Building a superpotential for the cosh potential in two dimensions, one function at a time

In the continuum in two dimensions, H = −∇² + V(r) (ħ = 1, mass ½), with V(r) = 0.5 cosh(r). Bound the lowest level E with m = 0 and with |m| = 1 by factorizing H. Errors are relative to the kinetic energy.

Bounds are rounded outwards (lower ones down, upper ones up). Errors come from the printed numbers, unless stated otherwise.

For m = 0 and any φ(r), let A = d/dr − 1/(2r) + φ. On reduced radial functions H = A†A + L, where L = V + φ′ + φ/r − φ², so E ≥ inf L (Barta), as A†A ≥ 0. If the solution of Au = 0 has a finite norm and energy, it gives the upper bound ⟨L⟩. Maximizing inf L is a convex problem. Of 27 candidate terms, each step adds the one that does best and can be rounded and proved in interval arithmetic, with near ties going to the shorter formula. A few of the others, picked by rank, are compared with it, using unrounded and uncertified optima. The tables give each step's bounds, L at a few radii, and the time to round and prove the lower bound. Errors are measured from the middle of the node count's interval.

1. Alone, r/√(25 + r²) leaves an error of 18%. Using r/(25 + r²) instead would make it 1.3 times as large, and using r e^(−0.04r²) instead would make it 1.4 times as large. With φ = 3r/√(25 + r²), L = 0.5 cosh(r) + 6/√(25 + r²) − 9r²/(25 + r²) − 3r²/(25 + r²)^(3/2) ≥ 1.534, tightest at r ≈ 1.4. Here u = √r exp(−3√(25 + r²)).
2. Adding r e^(−0.04r²) removes 96% of the error. That gain would be 91% as large with r/(25 + r²), under 1% with 1/√r and under 1% with a constant. With φ = 10.7r/√(25 + r²) − 1.5687r e^(−0.04r²), L = 0.5 cosh(r) − 3.1374e^(−0.04r²) + 0.125496r²e^(−0.04r²) + 21.4/√(25 + r²) − 2.46081969r²e^(−0.08r²) + 33.57018r²e^(−0.04r²)/√(25 + r²) − 114.49r²/(25 + r²) − 10.7r²/(25 + r²)^(3/2) ≥ 1.6424, tightest at r ≈ 0 and 1.8. Here u = √r exp(−10.7√(25 + r²) − 19.60875e^(−0.04r²)).
3. Adding r/(25 + r²) removes 71% of the error. That gain would be 91% as large with r e^(−0.25r²), 19% with e^(−0.2r) and under 1% with 1/r. With φ = 10.44r/√(25 + r²) − 2.2r e^(−0.04r²) + 17.132r/(25 + r²), φ′ = 261/(25 + r²)^(3/2) + (0.176r² − 2.2)e^(−0.04r²) − 17.132(5 + r)(r − 5)/(25 + r²)² and L ≥ 1.6452, tightest at r ≈ 0.98.
4. Adding r e^(−0.25r²) removes 81% of the error. That gain would be 71% as large with r/√(4 + r²). With φ = 6r/√(25 + r²) − 3.87r e^(−0.04r²) + 83.2927r/(25 + r²) − 0.08864r e^(−0.25r²), φ′ = 150/(25 + r²)^(3/2) + 0.1548(2r² − 25)e^(−0.04r²) − 83.2927(5 + r)(r − 5)/(25 + r²)² + 0.04432(r² − 2)e^(−0.25r²) and L ≥ 1.64613, tightest at r ≈ 0, 1.2 and 2.4.
5. Adding r/√(4 + r²) removes 58% of the error. That gain would be 97% as large with r/(4 + r²). With φ = 3.3r/√(25 + r²) − 4.73r e^(−0.04r²) + 118.74r/(25 + r²) − 0.16133r e^(−0.25r²) + 0.10982r/√(4 + r²), φ′ = 82.5/(25 + r²)^(3/2) + 0.1892(2r² − 25)e^(−0.04r²) − 118.74(5 + r)(r − 5)/(25 + r²)² + 0.080665(r² − 2)e^(−0.25r²) + 0.43928/(4 + r²)^(3/2) and L ≥ 1.646259, tightest at r ≈ 0.66 and 1.6.

A validated node count gives 1.646353510 < E < 1.646353512, with a kinetic energy near 0.639.
step | lower | error | upper | error | L(0.09) | L(0.52) | L(1.1) | L(1.7) | L(3) | time
1 | 1.534 | 18% | 1.675 | 4.5% | 1.699 | 1.660 | 1.564 | 1.559 | 3.544 | 30 ms
2 | 1.6424 | 0.62% | 1.64650 | 0.023% | 1.6426 | 1.6434 | 1.6443 | 1.6425 | 1.8810 | 90 ms
3 | 1.6452 | 0.18% | 1.646375 | 0.0034% | 1.6465 | 1.6458 | 1.6453 | 1.6459 | 1.7264 | 0.1 s
4 | 1.64613 | 0.035% | 1.6463558 | 0.00036% | 1.64614 | 1.64619 | 1.64615 | 1.64636 | 1.6612 | 0.2 s
5 | 1.646259 | 0.015% | 1.64635412 | 0.000095% | 1.646355 | 1.646270 | 1.646302 | 1.646278 | 1.64976 | 0.3 s

Refitting without one term multiplies the final unrounded error by 2.6 (r/√(25 + r²)), 12 (r e^(−0.04r²)), 7.5 (r/(25 + r²)), 5.1 (r e^(−0.25r²)) and 2.3 (r/√(4 + r²)). At step 5 the dual optimum (uncertified), the lowest-energy distribution that these terms can't rule out, puts probabilities 0.5592, 0.4005 and 0.0403 at r ≈ 0.681, 1.60 and 2.64. Its ⟨r⟩ ≈ 1.13 and ⟨V⟩ ≈ 1.01 compare with the true 1.12 and 1.01.

For |m| = 1, L = V + φ′ + 3φ/r − φ².

1. Alone, r/√(25 + r²) leaves an error of 15%. Using r/(25 + r²) instead would make it 1.3 times as large, and using r e^(−0.04r²) instead would make it 1.4 times as large. With φ = 3.3r/√(25 + r²), L = 0.5 cosh(r) + 13.2/√(25 + r²) − 10.89r²/(25 + r²) − 3.3r²/(25 + r²)^(3/2) ≥ 2.71, tightest at r ≈ 1.8. Here u = r^(3/2) exp(−3.3√(25 + r²)).
2. Adding r e^(−0.04r²) removes 94% of the error. That gain would be 88% as large with r/(25 + r²). With φ = 11r/√(25 + r²) − 1.5987r e^(−0.04r²), L = 0.5 cosh(r) − 6.3948e^(−0.04r²) + 0.127896r²e^(−0.04r²) + 44/√(25 + r²) − 2.55584169r²e^(−0.08r²) + 35.1714r²e^(−0.04r²)/√(25 + r²) − 121r²/(25 + r²) − 11r²/(25 + r²)^(3/2) ≥ 2.904, tightest at r ≈ 0 and 2.1. Here u = r^(3/2) exp(−11√(25 + r²) − 19.98375e^(−0.04r²)).
3. Adding r/(25 + r²) removes 77% of the error. That gain would be 91% as large with r e^(−0.25r²). With φ = 10.4r/√(25 + r²) − 2.43r e^(−0.04r²) + 23.88r/(25 + r²), φ′ = 260/(25 + r²)^(3/2) + 0.0972(2r² − 25)e^(−0.04r²) − 23.88(5 + r)(r − 5)/(25 + r²)² and L ≥ 2.9131, tightest at r ≈ 1.3 and 2.4.

A validated node count gives 2.9157657 < E < 2.9157658, with a kinetic energy near 1.39.
step | lower | error | upper | error | L(0.4) | L(1) | L(1.6) | L(2.2) | L(3) | time
1 | 2.71 | 15% | 2.990 | 5.3% | 3.10 | 2.92 | 2.73 | 2.84 | 4.27 | 30 ms
2 | 2.904 | 0.85% | 2.91623 | 0.033% | 2.906 | 2.911 | 2.910 | 2.906 | 3.070 | 0.3 s
3 | 2.9131 | 0.19% | 2.915820 | 0.0039% | 2.9191 | 2.9141 | 2.9140 | 2.9141 | 2.9476 | 0.1 s

At step 3 the dual optimum (uncertified), the lowest-energy distribution that these terms can't rule out, puts probabilities 0.7275 and 0.2725 at r ≈ 1.311 and 2.464. Its ⟨r⟩ ≈ 1.63 and ⟨V⟩ ≈ 1.53 compare with the true 1.61 and 1.53.

These factorizations alone put the excitation energy between 1.2667 and 1.2696.